Cutting the trityl radical into fragments: lower bounds in the Hubbard model

The molecule is C₁₉H₁₅, with the SMILES c1ccc([C](c2ccccc2)c2ccccc2)cc1. Its 19 carbons, numbered in that order, have one π orbital each, and the 21 bonds are 1–2–…–11, 12–13–14–15–16–17, 18–19, 1–19, 4–18, 5–12, 6–11 and 12–17. The Hamiltonian is H = −t Σ hᵢⱼ + U Σ nᵢ↑nᵢ↓, where hᵢⱼ = Σσ (c†ᵢσ cⱼσ + h.c.) hops along a bond. Here t = 1 and U = 2, so energies are in units of t.

We bound E₀, the lowest energy of this finite lattice model with 19 π electrons, using interacting pieces of at most six atoms.

Bounds are rounded outwards (lower ones down, upper ones up), unless marked “about”. Gaps and percentages come from the printed numbers.

From above, the best determinant found gives −16.435 and a matrix-product state of bond dimension 200 gives E₀ ≤ −17.610, with a hopping energy of −24.5. For a lower bound, put xᵢ = nᵢ − 1 and qᵢ = xᵢ²/2. Since Σxᵢ = 0, the on-site terms equal 2Σqᵢ. If H is cut into pieces, E₀ is at least the sum of their lowest eigenvalues, each taken over all electron numbers N and spins S (Anderson's bound).

Start with the stars (an atom and its neighbours). Each term is shared equally among those of the 19 pieces that contain it. Like pieces share a row.

piece | how many | N, S | energy ≥
−(1/2)(h₁₂ + h₂₃) + (2/3)(q₁ + q₂ + q₃) | 9 | 3, 1/2 | −1.0513
−(1/2)(h₂₃ + h₃₄) + (2/3)(q₂ + q₃) + (1/2)q₄ | 6 | 3, 1/2 | −1.0743
−(1/2)(h₃₄ + h₄₅ + h₄,₁₈) + (2/3)(q₃ + q₁₈) + (1/2)(q₄ + q₅) | 3 | 4, 1 | −1.3877
−(1/2)(h₄₅ + h₅₆ + h₅,₁₂) + (1/2)(q₄ + q₅ + q₆ + q₁₂) | 1 | 4, 1 | −1.4242

So E₀ ≥ −9×1.0513 − 6×1.0743 − 3×1.3877 − 1.4242 = −21.4948. The pieces' ground states disagree: ⟨h₃₄⟩ is 1.11 in {3, 4, 5, 18} but 1.41 in {2, 3, 4} (the symmetry-averaged trial state has 1.12), and ⟨q₄⟩ is 0.114 in {4, 5, 6, 12} but 0.218 in {3, 4, 5, 18} (the trial state has 0.196). Moving a little of a term to the piece where it contributes the higher energy raises the sum.

The next table tunes the shares, then adds a free-electron piece that spans the whole graph (its minimum is −Σ|one-electron levels|), and then lets overlapping pieces trade terms Sᵢ·Sⱼ, xᵢxⱼ and longer hops that cancel in the sum. A linking piece is a bond that those rings miss, with its neighbours if that makes at most six.

pieces | how many | atoms in each | equal | tuned | free piece | trades | gap/hopping energy | seconds
bonds | 21 | 2 | −33.58 | −33.57 | −23.54 | −23.54 | 24% | 0.3
stars | 19 | 3–4 | −21.50 | −20.03 | −19.94 | −19.79 | 8.9% | 0.7
connected triples | 27 | 3 | −22.87 | −21.70 | −20.42 | −20.36 | 11% | 0.8
hexagons with linking pieces | 6 | 6 | −19.68 | −18.72 | −18.69 | −18.27 | 2.7% | 5.9
connected sets of four | 40 | 4 | −23.27 | −19.56 | −19.53 | −18.70 | 4.4% | 2.1
bonds with all their neighbours | 21 | 4–6 | −21.67 | −19.45 | −19.40 | −18.38 | 3.1% | 4.8

For the hexagons with linking pieces, the three steps remove 46%, 1% and 20% of the equal shares' gap. Without the free piece, the tuned bonds do worse than simply dropping U, which gives about −25.80.

Here is a whole certificate on the hexagons with linking pieces, with the shares from the column “trades” rounded. Copies are images under the symmetries of H. A piece's slack is its mean in the symmetry-averaged trial state less its bound.

piece | copies | N, S | energy ≥ | slack
−(h₁₂ + h₁,₁₉ + h₂₃ + h₁₈,₁₉) − 0.19h₁₄ − 0.26(h₃₄ + h₄,₁₈) + 2(q₁ + q₂ + q₁₉) + 1.93(q₃ + q₁₈) − 0.04(x₃x₄ + x₃x₁₈ + x₄x₁₈) − 0.26(S₃·S₄ + S₄·S₁₈) − 0.17S₃·S₁₈ | 3 | 6, 0 | −3.721 | 0.049
−0.44(h₃₄ + h₄,₁₈) − 0.06(h₃₆ + h₃,₁₂ + h₆,₁₈ + h₁₂,₁₈) − 0.56h₄₅ − 0.11(h₅₆ + h₅,₁₂) + 0.07(q₃ + q₁₈) + 1.94q₄ + (2/3)q₅ + 0.03(q₆ + q₁₂) + 0.04(x₃x₄ + x₃x₁₈ + x₄x₁₈) + 0.02(x₄x₆ + x₄x₁₂) − 0.04x₆x₁₂ + 0.26(S₃·S₄ + S₄·S₁₈) + 0.17S₃·S₁₈ + 0.1S₄·S₅ − 0.01(S₄·S₆ + S₄·S₁₂) − 0.05(S₅·S₆ + S₅·S₁₂) + 0.02S₆·S₁₂ | 3 | 6, 1 | −1.321 | 0.120
0.19(h₁₄ + h₆₉ + h₁₂,₁₅) − 0.3(h₃₄ + h₄,₁₈ + h₆₇ + h₆,₁₁ + h₁₂,₁₃ + h₁₂,₁₇) + 0.06(h₃₆ + h₃,₁₂ + h₄₇ + h₄,₁₁ + h₄,₁₃ + h₄,₁₇ + h₆,₁₃ + h₆,₁₇ + h₆,₁₈ + h₇,₁₂ + h₁₁,₁₂ + h₁₂,₁₈) − 0.22(h₄₅ + h₅₆ + h₅,₁₂) | 1 | free | −3.166 | 0.175

So E₀ ≥ −3×3.721 − 3×1.321 − 3.166 = −18.292. The slacks of all copies add up to 0.682, which is this certificate's gap, and 53% of that lies in the piece on {3, 4, 5, 6, 12, 18} and its images. The best entry in the table of all the cuts gives −18.27 ≤ E₀ ≤ −17.610.